Bose–Bose mixture on the rhombic chain at filling 3/4 + 1/4

Each site of the infinite rhombic chain (each hub A is linked to the next through two B sites in parallel) holds any number of bosons a and b, with n = n_a + n_b. An A site (1/3 of all) has 4 neighbours, and a B site has 2 neighbours.
H = −Σ_⟨ij⟩ K_ij + Σ u_i, with K_ij = a_i†a_j + ¼b_i†b_j + h.c. and u = 8n_a(n_a − 1) + 8n_b(n_b − 1) + 12n_a n_b.
Bound e, the lowest energy per site at mean density ⟨n_a⟩ = 3/4 and ⟨n_b⟩ = 1/4.

Bounds and percentage ranges are rounded outwards (lower ends down, upper ends up). Gaps and other percentages come from the printed numbers.

Anderson's bound writes H as a sum of overlapping cluster Hamiltonians h, each at least its lowest level. A chemical potential handles the density: replacing u by v = u − 5.46n_a − 6.15n_b shifts e by −5.6325. Each h conserves N = Σ n, so small N can be diagonalized (levels at or near the minimum are rounded down, to certified floors). For the tail of large N, h is bounded by a sum of one-site floors, since K_ij ≤ κ_i + κ_j with κ = n_a + ¼n_b, and minimizing over the composition gives u ≥ 7n² − 8n. Of the coefficients of n_a and n_b, the lower is used for n.
A bond, from A to B, has h = −K₁₂ + ¼v₁ + ½v₂. On |0, ab⟩, |b, a⟩, |a, b⟩, |ab, 0⟩ it is [0.195, −1/4, −1, 0; −1/4, −4.2675, 0, −1; −1, 0, −4.44, −1/4; 0, −1, −1/4, 0.0975]. For N = 0…3 the lowest levels, with their (N_a, N_b), are 0, −3.258 (1, 0), −4.7059 (1, 1), −3.514 (1, 2). For whole n the floor is 1.75n² − 4.365n ≥ 3n − 7.73 on A and 3.5n² − 7.73n ≥ 3n − 7.46 on B, so h ≥ 3N − 15.19, which is at least −3.19 from N = 4 on. So e ≥ 5.6325 + 4/3 × (−4.7059) ≥ −0.643.

For the star of bonds around an A site, let h be 0.9u − 6.12n_a − 6.34n_b at the centre, plus the mean of 0.78u − 4.62n_a − 5.2n_b − 2.6K over its 4 neighbours. For N = 0…10 the lowest levels, with their (N_a, N_b), are 0, −6.44 (1, 0), −8.133 (2, 0), −9.565 (3, 0), −10.742 (4, 0), −11.617 (2, 3), −11.026 (2, 4), −10.165 (3, 4), −9.034 (4, 4), −7.565 (5, 4), −4.611 (5, 5). For whole n the floor is 6.3n² − 15.92n ≥ 3n − 12.64 on the centre and 1.365n² − 3.365n ≥ 3n − 7.27 on each of 4 tips, so h ≥ 3N − 41.72, which is at least −8.72 from N = 11 on.
For the star of bonds around a B site, let h be 0.61u − 3.72n_a − 3.84n_b at the centre, plus the mean of 0.05u + 0.045n_a − 0.05n_b − 0.7K over its 2 neighbours. For N = 0…8 the lowest levels, with their (N_a, N_b), are 0, −3.844 (0, 1), −3.9 (1, 1), −3.9061 (3, 0), −3.678 (2, 2), −3.372 (3, 2), −2.819 (4, 2), −2.114 (4, 3), −1.22 (5, 3). For whole n the floor is 4.27n² − 9.3n ≥ 0.9n − 5.93 on the centre and 0.175n² − 0.5275n ≥ 0.9n − 2.91 on each of 2 tips, so h ≥ 0.9N − 11.75, which is at least −3.65 from N = 9 on.
The stars add up to H with u replaced by u − 6.03n_a − 6.44n_b, so e ≥ 6.1325 + 1/3 × (−11.617) + 2/3 × (−3.9061) ≥ −0.344.

Trial states bound e from above. The best Gutzwiller product of one-site states that was found has n = 1. On-site energy 0 and hopping 0 give e ≤ 0.000. Products of clusters of 2 and 1 sites, holding 1/4 of the bonds, give −0.082. Matrix-product states of bond dimension 2, 4, 8 and 12 give −0.125, −0.253, −0.271 and −0.271.

In the table, a cluster's bonds first have equal weights within a class, each with its share of its ends. Then each u, n_a, n_b and bond gets its own weight. The chemical potential is optimized for every entry. Sectors up to the listed N (lower for a row's smaller clusters) are certified one by one, on symmetric states, which hold the lowest level by Perron–Frobenius. Gaps from the reweighted bounds to −0.271 are relative to T = 0.564, the size of the hopping energy in the matrix-product state.
clusters | sites | N ≤ | states in the largest sector | e ≥ (equal) | e ≥ (reweighted) | gap | seconds
bonds | 2 | 18 | 100 | −0.642 | −0.642 | 66% | 1
pairs of adjacent bonds | 3, 3 | 7 | 78 | −0.475 | −0.420 | 26% | 1
4-rings | 4 | 8 | 349 | −0.371 | −0.371 | 18% | 0.7
stars | 5, 3 | 12 | 2524 | −0.386 | −0.342 | 13% | 6

Once averaged over the lattice's symmetries, a state has the same ⟨n⟩, ⟨u⟩ and ⟨K⟩ throughout each class, and reweighting exploits that. The optimum of the equally weighted stars has these uncertified averages:
part | averages | its best share of the class's u or K
α: 1 A site of degree 4 | ⟨n⟩ = 1.00, ⟨u⟩ = 0.59 | 0.90
β: 4 B sites of degree 1 | ⟨n⟩ = 1.00, ⟨u⟩ = 0.19 | 0.39
4 bonds α–β | ⟨K⟩ = 0.48 | 0.65
γ: 1 B site of degree 2 | ⟨n⟩ = 1.00, ⟨u⟩ = 0.60 | 0.61
δ: 2 A sites of degree 1 | ⟨n⟩ = 1.00, ⟨u⟩ = 0.42 | 0.10
2 bonds γ–δ | ⟨K⟩ = 0.81 | 0.35
After reweighting, ⟨u⟩ = 0.62 on A sites, ⟨u⟩ = 0.29 on B sites and ⟨K⟩ = 0.56 on bonds. Leaving the weights of n, of u or of the bonds unoptimized gives −0.364, −0.381 or −0.342. With all weights free, also making equivalent sites agree on every P(n) up to n = 4 adds nothing visible. Thus −0.342 ≤ e ≤ −0.271, and the Gutzwiller bound is too high by 48% to 61% of T.

With the hopping scaled by s, using reweighted 4-rings:
s | e ≥ | Gutzwiller e ≤
1/4 | −0.023 | 0.000
1/2 | −0.090 | 0.000
3/4 | −0.205 | 0.000
5/4 | −0.589 | −0.057
3/2 | −0.858 | −0.240
2 | −1.524 | −0.820
As e is concave in s, the true hopping energy at s = 1 is at least (−0.858 + 0.271)/0.5 = −1.174 and at most (−0.271 + 0.09)/0.5 = −0.362.